Particular solutions in a convex pentagon

The vertices are A(0, 0), B(9, 0), C(7, 4), D(2, 3) and E(1, 2), anticlockwise. Enclose the lowest eigenvalues of the continuum −∇² with hard walls.

Bounds are rounded outwards (lower ones down, upper ones up), and the relative error ε is rounded up.

In polar coordinates about a corner, with θ = 0 on the next side and continuous across the polygon, write [ν] = J_ν(1.01r) sin νθ. If ν is a multiple of 180°/angle, this vanishes on both adjacent sides. The sum u of the terms below solves −∇²u = 1.01²u exactly, and is fitted to be small on the walls. Every fit starts from an accurate finite-element estimate of the level.

corner | angle | terms | r, θ at (5, 2) | value there
A | 63.43° | −0.2[2.838] − 2.37[5.675] | 5.385, 21.8° | −0.476
B | 63.43° | 0.16[2.838] | 4.472, 36.9° | 0.064
C | 105.26° | 2.33[1.710] + 0.51[3.420] + 0.67[5.130] | 2.828, 33.7° | 1.087
D | 146.31° | 1[1.230] − 0.78[2.461] + 0.52[3.691] − 0.22[4.921] | 3.162, 116.6° | 0.654
E | 161.57° | 0.04[1.114] + 0.73[2.228] − 0.41[3.342] − 0.55[4.456] − 1.11[5.571] | 4.000, 116.6° | −0.328

side | u at its midpoint, corner by corner | proved bound on its size along the side
AB | −0.0470 + 0.0910 − 0.0469 = −0.0029 | 0.0094
BC | −0.5785 + 0.0145 + 0.5646 = 0.0006 | 0.0052
CD | 0.3285 + 0.0199 − 0.3447 = 0.0037 | 0.0051
DE | 0.0019 − 0.0368 + 0.0372 = 0.0023 | 0.0070
EA | −0.0110 − 0.0137 + 0.0249 = 0.0002 | 0.011

On the disc of radius 1.55 about (5, 2), the angular mean of u is 1.001 J₀(1.01r), whose square integrates to 1.001²π×1.55²(J₀² + J₁²), with J₀ = 0.475 and J₁ = 0.566 at the rim. So ‖u‖ ≥ 2.03. Then ε = (wall maximum)√area/‖u‖ ≤ 0.011√25/2.03 ≤ 0.028, and Moler–Payne puts a level between 1.01²/(1 ± ε), in [0.992, 1.050]. It is λ₁, since finite elements prove λ₂ ≥ 1.66. Longer sums, with the wavenumber refitted, give:

terms | relative error ε | lower | upper | time
16 | 0.025 | 0.996 | 1.048 | 0.2 s
24 | 0.0018 | 1.0194 | 1.0232 | 0.3 s
32 | 0.00028 | 1.02099 | 1.02157 | 0.2 s
40 | 2.4×10⁻⁵ | 1.021257 | 1.021307 | 0.3 s
48 | 4.5×10⁻⁶ | 1.0212773 | 1.0212866 | 0.3 s

With one corner left out and all 32 terms placed at the others, ε is 0.018 without D (ν = 1.230), 0.0075 without E (ν = 1.114), 0.0062 without C (ν = 1.710), 0.0020 without B (ν = 2.838) and 0.00033 without A (ν = 2.838).

Higher levels are enclosed in the same way, and numbered by finite-element bounds on their neighbours.

level | the one before ≤ | the next ≥ | ε, 48 terms | enclosure
2 | 1.03 | 2.60 | 3.3×10⁻⁶ | 1.674413 to 1.674425
3 | 1.68 | 3.24 | 8.9×10⁻⁶ | 2.634098 to 2.634146
4 | 2.64 | 3.77 | 6.2×10⁻⁶ | 3.296704 to 3.296746